Two-electron density-matrix bounds for thioketene (H₂CCS) with C1–H1 at 1.9 Å, (10e, 9o)

The model geometry is planar C2v, with these bond lengths in Å: C1–C2 1.31; C2–S 1.56; C1–H1, C1–H2 1.09. Angles: C1–C2–S 180°, H1–C1–C2 121°. From there C1–H1 is set to 1.9 Å, the pieces moving rigidly. H is the Coulomb Hamiltonian of 10 electrons in the 9 natural orbitals of a ¹A′ CASSCF/def2-SVP solution, with 10 inner orbitals (9 a′, 1 a″) kept full. This finite model is defined by its integrals in double precision, and its lower bounds say nothing about the continuum.

Orbitals (Cs labels; main atomic weights):
1 (a″): π(C2–S); S 3p 85%, C2 2p 15%
2 (a′): σ(C1–C2); C1 2p 33%, C2 2p 29%, C2 2s 21%
3 (a″): π(C1–C2); C1 2p 57%, C2 2p 38%
4 (a′): in-plane π(C2–S); S 3p 47%, C2 2p 39%
5 (a′): σ(C1–H1); H1 1s 46%, C1 2p 32%
6 (a′): σ*(C1–H1); H1 1s 49%, C1 2p 23%
7 (a″): π*(C1–C2, C2–S); C2 2p 47%, C1 2p 43%
8 (a′): in-plane π*(C2–S); C2 2p 51%, S 3p 25%
9 (a′): σ*(C1–C2); C2 2s 35%, C1 2p 30%, C1 2s 20%

The determinant Φ with occupations |222220000⟩ lies at −474.0396 hartree. E is H's lowest singlet eigenvalue, in millihartree (mEh) from there, and −E will be called the correlation energy. How closely does each positivity condition bound E, and what does it forbid?

Energy bounds are rounded outwards (lower ones down, upper ones up). The gaps and percentages that follow come from the printed numbers, and are rounded down where marked ≥.

⟨H⟩ is linear in the one- and two-electron density matrices (the moments), so its minimum under conditions that every state obeys is a lower bound, here certified in interval arithmetic. The minimizing moments are called the optimum. With annihilators a, occupations n = a†a and their total N, ⟨B†B⟩ ≥ 0 for any linear combination B of monomials aa (D), a†a† (Q) or a†a (G). For aaa (T1) or a†aa (T2), the three-electron terms cancel in ⟨B†B + BB†⟩ ≥ 0. The moments are spin-invariant, and obey the sum rules ⟨X(N − 10)⟩ = ⟨XS_z⟩ = 0 for X = 1 or a†a. So the 10 electrons form 15 singlet and 30 triplet pairs, and the 8 holes 10 and 18. The 918 distinct moments fill blocks of these sizes.
operators | A′ | A″
D, Q, spin 0 | 27 | 18
D, Q, spin 1 | 18 | 18
G, spin 0 | 45 | 36
G, spin 1 | 45 | 36
T1, spin 1/2 | 124 | 116
T1, spin 3/2 | 38 | 46
T2, spin 1/2 | 378 | 351
T2, spin 3/2 | 162 | 162

H couples Φ by V = 135 mEh to a function with occupations |222202000⟩ that lies Δ = 430 above it, so those two alone reach about Δ/2 − √(V² + Δ²/4) = −39. Full CI (2,688 ¹A′ functions) gives a state Ψ with the leading weights |222220000⟩ 0.824, |222202000⟩ 0.072, |220220200⟩ 0.021, |222111010⟩ 0.014, |222020020⟩ 0.011, |211220101⟩ 0.0065 and occupations 1.986, 1.981, 1.929, 1.921, 1.809, 0.199, 0.083, 0.074, 0.018. Ψ proves E ≤ −150.266 and is numerically exact, so a lower bound's gap to that is its own slack. Among cheaper upper bounds, CISD (123 functions) gives −133.0, CISDT (545 functions) gives −136.4 and CISDTQ (1,401 functions) gives −149.49.

In the ladder, Pauli caps each spin orbital at one electron. An eigenvalue is the least value of a condition's mean square over B with coefficients of norm 1, and the last column has those below −10⁻⁵ of the next two conditions, at each optimum.
conditions | E ≥ | gap | gap over −E | seconds | eigenvalues
D | −6661 | 6510.734 | 4333% | 0.7 | Q −4.0, G −20
D+Pauli | −4714 | 4563.734 | 3037% | 0.6 | Q −1.0, G −6.9
DQ | −1229 | 1078.734 | 718% | 0.6 | G −2.5, T1 −0.48
DG | −190.1 | 39.834 | 27% | 1.1 | Q −0.10, T1 −0.10
DQG | −174.8 | 24.534 | 16% | 1.3 | T1 −0.017, T2 −0.023
DQG+T1 | −161.52 | 11.254 | 7.5% | 2.9 | T2 −0.0097
DQG+T2 | −151.761 | 1.495 | 0.99% | 26 | T1 −0.00034
DQG+T1+T2 | −151.745 | 1.479 | 0.98% | 27 | –

D alone lets orbital 2 [σ(C1–C2)] hold 4.75 electrons, and Pauli closes 30% of the D gap.

The D+Pauli optimum violates Q, for example on orbital 1 [π(C2–S)]. For B = a†₁↑a†₁↓, B†B = (1−n₁↑)(1−n₁↓) = 1 − n₁↑ − n₁↓ + n₁↑n₁↓ has the mean 0.001 in Ψ, but −0.994 in that optimum. In all, Q closes 76% of the D+Pauli gap. Imposing this inequality alone gives E ≥ −4439, or 7.9% of the gain from Q.

The DQ optimum violates G, for example on orbitals 1 [π(C2–S)], 2 [σ(C1–C2)] and 9 [σ*(C1–C2)]. Take B₁ = a†₉↑a₁↓ and B₂ = a†₂↑a₁↓.
rounded mean of | Ψ | DQ
B₁†B₁ = n₁↓(1−n₉↑) = n₁↓ − n₁↓n₉↑ | 0.984 | 0.108
B₂†B₂ = n₁↓(1−n₂↑) = n₁↓ − n₁↓n₂↑ | 0.009 | −0.087
B₁†B₂ = −n₁↓a†₂↑a₉↑ | 0.000 | 0.477
The last column's −0.087 for B₂ is already impossible, and the cross term makes it worse. For B = B₁ − B₂, ⟨B†B⟩ = 0.108 − 0.087 − 2×0.477 = −0.933, against 0.993 in Ψ. In all, G closes 98% of the DQ gap. Imposing this 2×2 block alone gives E ≥ −1227, or 0.2% of the gain from G. All of G on these 3 orbitals gives E ≥ −1222, or 0.7% of that gain.

Q closes 38% of the DG gap. Its eigenvalue −0.10 at that optimum belongs to B = 0.48 a†₃↑a†₃↓ + 0.42 a†₁↑a†₁↓ + 0.42 a†₅↑a†₅↓ + 0.40 a†₂↑a†₂↓ + 0.28 a†₄↑a†₄↓ + …

The DQG optimum violates T1, for example on orbitals 1 [π(C2–S)], 3 [π(C1–C2)] and 7 [π*(C1–C2, C2–S)]. For B = a₇↑a₃↑a₁↑ (braces are anticommutators), {B†, B} = n₁↑n₃↑n₇↑ + (1−n₁↑)(1−n₃↑)(1−n₇↑) = 1 − n₁↑ − n₃↑ − n₇↑ + n₁↑n₃↑ + n₁↑n₇↑ + n₃↑n₇↑ has the mean 0.003 in Ψ, but −0.009 in that optimum. In all, T1 closes 54% of the DQG gap. Imposing this inequality alone gives E ≥ −174.1, or 5.3% of the gain from T1. All of T1 on these 3 orbitals gives E ≥ −173.9, or 6.8% of that gain.

The DQG optimum violates T2, for example on orbitals 3 [π(C1–C2)], 7 [π*(C1–C2, C2–S)] and 8 [in-plane π*(C2–S)]. For B = a†₈↓a₇↑a₃↑, {B†, B} = n₃↑n₇↑(1−n₈↓) + (1−n₃↑)(1−n₇↑)n₈↓ = n₈↓ + n₃↑n₇↑ − n₃↑n₈↓ − n₇↑n₈↓ has the mean 0.007 in Ψ, but −0.004 in that optimum. In all, T2 closes 94% of the DQG gap. Imposing this inequality alone gains next to nothing. All of T2 on these 3 orbitals gains next to nothing.

T2 closes 87% of the DQG+T1 gap. Its eigenvalue −0.0097 at that optimum belongs to B = 0.47 n₇↑a₃↑ + 0.30 n₇↓a₃↑ − 0.28 a†₁↓a₃↓a₃↑ + 0.22 n₁↑a₃↑ − 0.17 a†₃↓a₇↓a₇↑ + …

The optima's moments, here and above, are uncertified. In this selection, n with no arrow counts both spins, and S is an orbital's spin.
rounded mean of | Ψ | DQG+T1+T2 | DQG+T1 | DQG | DQ
n₁ | 1.986 | 1.984 | 1.970 | 1.954 | 1.363
n₂ | 1.981 | 1.981 | 1.978 | 1.976 | 1.400
n₃ | 1.929 | 1.925 | 1.903 | 1.877 | 1.352
n₄ | 1.921 | 1.918 | 1.918 | 1.908 | 1.588
n₅ | 1.809 | 1.806 | 1.798 | 1.794 | 1.139
n₆ | 0.199 | 0.204 | 0.238 | 0.275 | 1.100
n₇ | 0.083 | 0.087 | 0.091 | 0.091 | 0.659
n₈ | 0.074 | 0.076 | 0.086 | 0.101 | 0.795
n₉ | 0.018 | 0.018 | 0.020 | 0.023 | 0.604
a†₆↑a†₆↓a₅↓a₅↑ | −0.260 | −0.261 | −0.266 | −0.266 | 0.019
a†₇↑a†₇↓a₃↓a₃↑ | −0.150 | −0.152 | −0.155 | −0.152 | −0.247
a†₈↑a†₈↓a₄↓a₄↑ | −0.111 | −0.111 | −0.119 | −0.125 | −0.103
S₆·S₈ | −0.016 | −0.017 | −0.016 | −0.012 | −0.041
S₅·S₈ | −0.011 | −0.011 | −0.013 | −0.015 | −0.134

So −151.745 ≤ E ≤ −150.266. CISD provably holds at least 133.0/174.8 ≥ 76.0% of the correlation energy by DQG, and 133.0/151.745 ≥ 87.6% by DQG+T1+T2.